Handy–Bessis bounds for a symmetric top in the potential −8 cos θ, with M = 1 and K = −1

A symmetric top, whose axis is at an angle θ to a field, has H = J² + V with V = −8 cos θ. Energies are in units of the rotational constant B, and leave out the constant (A − B)K². The angular momentum is M = 1 about the field and K = −1 about the axis, and J is not truncated. Bound the lowest level of this sector, E₀.

Bounds, including derived ones, are rounded outwards (lower ones down, upper ones up). Widths and widening factors come from the printed numbers, and keep two significant digits.

Let z = cos θ, with a prime for d/dz. The lowest state has no node, so μₜ = ∫zᵗ Gψ dz, with G = (1 − z), are the moments of a positive measure. For a test function Gh, (H − E)Gh = GR with
  R = (z² − 1)h″ + (4z + 2)h′ + (−8z + 2 − E)h.
At E = E₀, ∫GRψ dz = 0. Taking h = zᵗ gives
  −8μₜ₊₁ + [(t + 1)(t + 2) − E]μₜ + 2tμₜ₋₁ − t(t − 1)μₜ₋₂ = 0
With μ₀ = 1, in terms of E alone,
  μ₁ = 0.25 − 0.125E
  μ₂ = (28 − 8E + E²)/64
  μ₃ = (272 − 156E + 20E² − E³)/512
  μ₄ = (6016 − 3392E + 604E² − 40E³ + E⁴)/4096
  μ₅ = (176384 − 111616E + 22024E² − 1868E³ + 70E⁴ − E⁵)/32768

Their Hankel matrix must be positive, also when weighted by 1 − z². For instance,
  μ₂ − μ₁² = (6 − E)/16 ≥ 0
  μ₂μ₄ − μ₃² = (11808 − 7280E + 1856E² − 320E³ + 30E⁴ − E⁵)/32768 ≥ 0
Where that fails, some h has R > 0, which the integral above forbids at E₀. At E = 2,
  h = z³ + 3z² + 3.4z + 1.8
  h′ = 3z² + 6z + 3.4
  h″ = 6z + 6
  R = −8z⁴ − 6z³ + 8.8z² + 5.2z + 0.8
R is positive for −1 < z < 1, with minimum 0.11 at z ≈ −0.259. As h > 0 too, the local energy E + R/h exceeds E, and E₀ > 2 (Barta).
At E = 2.836,
  h = z⁵ + 5z⁴ + 17z³ + 38.8z² + 49.87z + 26.39
  h′ = 5z⁴ + 20z³ + 51z² + 77.6z + 49.87
  h″ = 20z³ + 60z² + 102z + 77.6
  R = −8z⁶ − 0.836z⁵ + 9.82z⁴ + 1.388z³ − 1.3968z² − 0.13132z + 0.07796
R is positive for −1 < z < 1, with minimum 0.015 at z ≈ 0.253. Also h > 0, so E₀ > 2.836.
At E = 3.1,
  h = −z³ − 3z² − 4z − 2.07
  h′ = −3z² − 6z − 4
  h″ = −6z − 6
  R = 8z⁴ + 7.1z³ − 0.7z² − 1.04z + 0.277
R is positive for −1 < z < 1, with minimum 0.11 at z ≈ 0.218. Here h < 0, so the local energy E + R/h is below E, and E₀ < 3.1.
At E = 2.848,
  h = −z⁵ − 6z⁴ − 21.2z³ − 48.4z² − 62.32z − 32.91
  h′ = −5z⁴ − 24z³ − 63.6z² − 96.8z − 62.32
  h″ = −20z³ − 72z² − 127.2z − 96.8
  R = 8z⁶ + 8.848z⁵ − 3.312z⁴ − 4.4224z³ + 0.4032z² + 0.44736z + 0.06768
R is positive for −1 < z < 1, with minimum 0.021 at z ≈ −0.176. Here h < 0, so the local energy E + R/h is below E, and E₀ < 2.848.
The table has the best bounds found as more moments are used, each with an exactly checked h. Diagonalization guides the search for E. The interval's width is relative to the first excitation energy in this sector, E₁ − E₀ ≈ 5.24.

moments up to | matrix size | E₀ | width | seconds
z² | 2 | [−3.3, 6.1] | 1.8 | 0.03
z⁴ | 3 | [2.3, 3.04] | 0.14 | 0.03
z⁶ | 4 | [2.838, 2.8466] | 0.0016 | 0.03
z⁸ | 5 | [2.843938, 2.843969] | 5.9×10⁻⁶ | 0.04
z¹⁰ | 6 | [2.84395726, 2.84395732] | 1.1×10⁻⁸ | 0.04

With moments up to z⁶: leaving out the matrix weighted by 1 − z² widens the interval to [−39.0, 2.8466], by a factor of 4900.

E₀ is concave in the coefficient of z in V, with slope ⟨z⟩. The same method gives E₀ ≥ 2.7471316 at −8.4 and E₀ ≥ 2.9325275 at −7.6. The chords to E₀ ≤ 2.84395732 at −8 put ⟨z⟩ in [0.221, 0.243], and diagonalization gives 0.232.

Perturbation theory about the free top multiplies its lowest state by 1 + h₁ + h₂ + …, with
  h₁ = 2z
  h₂ = 0.4z + 1.6z²
Its partial sums, of the terms as rounded, compare with the best bounds on E₀ as follows.

order | energy term | sum | (sum − nearer bound)/(E₁ − E₀)
0 and 1 | 6 | 6.000 | 0.60
2 | −2.4 | 3.600 | 0.14
3 | −1.6 | 2.000 | −0.16
4 | −356/875 ≈ −0.407 | 1.593 | −0.24
5 | 152/175 ≈ 0.869 | 2.462 | −0.073
6 | ≈ 1.440 | 3.902 | 0.20

Let E* be the lowest level for M = 2. With test functions (1 − z)^(3/2) (1 + z)^(1/2) h,
  R = (z² − 1)h″ + (6z + 2)h′ + (−8z + 6 − E)h
  −8μₜ₊₁ + [(t + 2)(t + 3) − E]μₜ + 2tμₜ₋₁ − t(t − 1)μₜ₋₂ = 0
  μ₁ = 0.75 − 0.125E
  μ₂ = (88 − 18E + E²)/64
  μ₃ = (1824 − 480E + 38E² − E³)/512
At E = 6.8,
  h = z³ + 3z² + 4.6z + 3.6
  h′ = 3z² + 6z + 4.6
  h″ = 6z + 6
  R = −8z⁴ − 0.8z³ + 8.8z² + 1.12z + 0.32
R is positive for −1 < z < 1, with minimum 0.28 at z ≈ −0.0636. Also h > 0, so E* > 6.8.
At E = 7.2,
  h = −z³ − 3.5z² − 6.2z − 4.64
  h′ = −3z² − 7z − 6.2
  h″ = −6z − 7
  R = 8z⁴ + 5.2z³ − 1.2z² − 0.64z + 0.168
R is positive for −1 < z < 1, with minimum 0.024 at z ≈ −0.558. Here h < 0, so the local energy E + R/h is below E, and E* < 7.2.
Moments up to z¹⁰ put E* in [7.13936764, 7.13936766], and E* − E₀ in [4.29541032, 4.29541040].